Bose–Bose mixture on the Cairo pentagonal lattice at filling 1/4 + 1/4

Each site of the infinite Cairo pentagonal lattice holds any number of bosons a and b, with n = n_a + n_b. An A site (1/3 of all) has 4 AB bonds, and a B site has 2 AB bonds and 1 BB bond.
H = −Σ_AB K_ij − Σ_BB K_ij + Σ u_i, with K_ij = a_i†a_j + b_i†b_j + h.c. and u = 10n_a(n_a − 1) + 10n_b(n_b − 1) + 10n_a n_b.
Bound e, the lowest energy per site at mean density ⟨n_a⟩ = 1/4 and ⟨n_b⟩ = 1/4.

Bounds and percentage ranges are rounded outwards (lower ends down, upper ends up). Gaps and other percentages come from the printed numbers.

Anderson's bound writes H as a sum of overlapping cluster Hamiltonians h, each at least its lowest level. A chemical potential handles the density: replacing u by v = u + 0.1n shifts e by 0.05. Each h conserves N = Σ n, so small N can be diagonalized (levels at or near the minimum are rounded down, to certified floors). For the tail of large N, h is bounded by a sum of one-site floors, since ±K_ij ≤ n_i + n_j, and minimizing over the composition gives u ≥ (15/2)n² − 10n.
An AB bond, from A to B, has h = −K₁₂ + ¼v₁ + (1/3)v₂. On |0, ab⟩, |b, a⟩, |a, b⟩, |ab, 0⟩ it is [3.4, −1, −1, 0; −1, 7/120, 0, −1; −1, 0, 7/120, −1; 0, −1, −1, 2.55]. For N = 0…3 the lowest levels, with their (N_a, N_b), are 0, −0.9709 (1, 0), −0.968 (1, 1), 1.205 (2, 1). For whole n the floor is 1.875n² − 3.475n ≥ 5n − 9.45 on A and 2.5n² − 4.3n ≥ 5n − 8.6 on B, so h ≥ 5N − 18.05, which is at least 1.95 from N = 4 on.
A BB bond has h = −K₁₂ + (1/3)(v₁ + v₂). On |a, b⟩, |ab, 0⟩ (symmetrized) it is [1/15, −2; −2, 3.4]. For N = 0…2 the lowest levels, with their (N_a, N_b), are 0, −0.9667 (1, 0), −0.87 (1, 1). For whole n the floor is 2.5n² − 4.3n ≥ 3n − 4.8 on each end, so h ≥ 3N − 9.6, which is at least −0.6 from N = 3 on.
So e ≥ −0.05 + 4/3 × (−0.9709) + 1/3 × (−0.9667) ≥ −1.667.

For the star of bonds around an A site, let h be 0.88u + 0.96n at the centre, plus the mean of 1.18u + 0.86n − 3.28K over its 4 AB neighbours. For N = 0…7 the lowest levels, with their (N_a, N_b), are 0, −1.094 (1, 0), −1.5613 (1, 1), −1.559 (2, 1), −1.208 (2, 2), −0.101 (3, 2), 2.323 (3, 3), 5.288 (4, 3). For whole n the floor is 6.6n² − 11.12n ≥ 3n − 7.52 on the centre and 2.2125n² − 3.555n ≥ 3n − 4.3425 on each of 4 tips, so h ≥ 3N − 24.89, which is at least −0.89 from N = 8 on.
For the star of bonds around a B site, let h be 0.29u + 0.34n at the centre, plus the mean of 0.06u − 0.005n − 0.36K over its 2 AB neighbours, plus 0.12u + 0.18n − 0.5K for its BB neighbour. For N = 0…8 the lowest levels, with their (N_a, N_b), are 0, −0.337 (1, 0), −0.457 (1, 1), −0.4588 (2, 1), −0.31 (2, 2), −0.011 (3, 2), 0.4 (3, 3), 1.183 (4, 3), 2.065 (4, 4). For whole n the floor is 2.175n² − 3.42n ≥ 1.05n − 2.295 on the centre, 0.225n² − 0.4825n ≥ 1.05n − 2.5725 on each of 2 tips and 0.9n² − 1.52n ≥ 1.05n − 1.67 on one tip, so h ≥ 1.05N − 9.11, which is at least 0.34 from N = 9 on.
The stars add up to H with u replaced by u + 0.95n, so e ≥ −0.475 + 1/3 × (−1.5613) + 2/3 × (−0.4588) ≥ −1.302.

Trial states bound e from above. The best Gutzwiller product of one-site states that was found has probabilities P(0), P(1), … ≈ 0.490, 0.489, 0.021, <0.001, … with |⟨a⟩| = 0.45 and |⟨b⟩| = 0.45 on A, and 0.528, 0.459, 0.013, <0.001, … with |⟨a⟩| = 0.42 and |⟨b⟩| = 0.42 on B. From its unrounded amplitudes, on-site energy 0.1941 and hopping −1.2417 give e ≤ −1.047. Products of clusters of 2 sites, holding 1/4 of the AB bonds and 1/2 of the BB bonds, give −1.069. Those of 3 sites, holding 1/4 of the AB bonds and all the BB bonds, give −1.077.

In the table, a cluster's bonds first have equal weights within a class, each with its share of its ends. Then each u, n_a, n_b and bond gets its own weight. The chemical potential is optimized for every entry. Sectors up to the listed N (lower for a row's smaller clusters) are certified one by one, on symmetric states, which hold the lowest level by Perron–Frobenius. Gaps from the reweighted bounds to −1.077 are relative to T = 1.26, the size of the hopping energy in the cluster product.
clusters | sites | N ≤ | states in the largest sector | e ≥ (equal) | e ≥ (reweighted) | gap | seconds
bonds | 2, 2 | 18 | 100 | −1.667 | −1.667 | 47% | 3
pairs of adjacent bonds of one class + BB bonds | 3, 3, 2 | 7 | 78 | −1.454 | −1.421 | 27% | 1
stars | 5, 4 | 10 | 983 | −1.312 | −1.300 | 18% | 4
pentagons | 5 | 10 | 7956 | −1.287 | −1.286 | 17% | 5

For the pentagons, leaving the weights of n, of u or of the bonds unoptimized gives −1.286, −1.287 or −1.286. With all weights free, also making equivalent sites agree on every P(n) up to n = 4 adds nothing visible. At the reweighted optimum (−1.286) the 5-site cluster has N = 2 and 3 with weights 0.48 and 0.52. Thus −1.286 ≤ e ≤ −1.077, and the Gutzwiller bound is too high by 2.3% to 19% of T.

With the hopping scaled by s, using reweighted stars:
s | e ≥ | Gutzwiller e ≤
1/4 | −0.287 | −0.221
1/2 | −0.604 | −0.471
3/4 | −0.944 | −0.747
5/4 | −1.669 | −1.367
3/2 | −2.046 | −1.702
2 | −2.821 | −2.408
As e is concave in s, the true hopping energy at s = 1 is at least (−2.821 + 1.077)/1 = −1.744 and at most (−1.077 + 0.287)/0.75 < −1.053.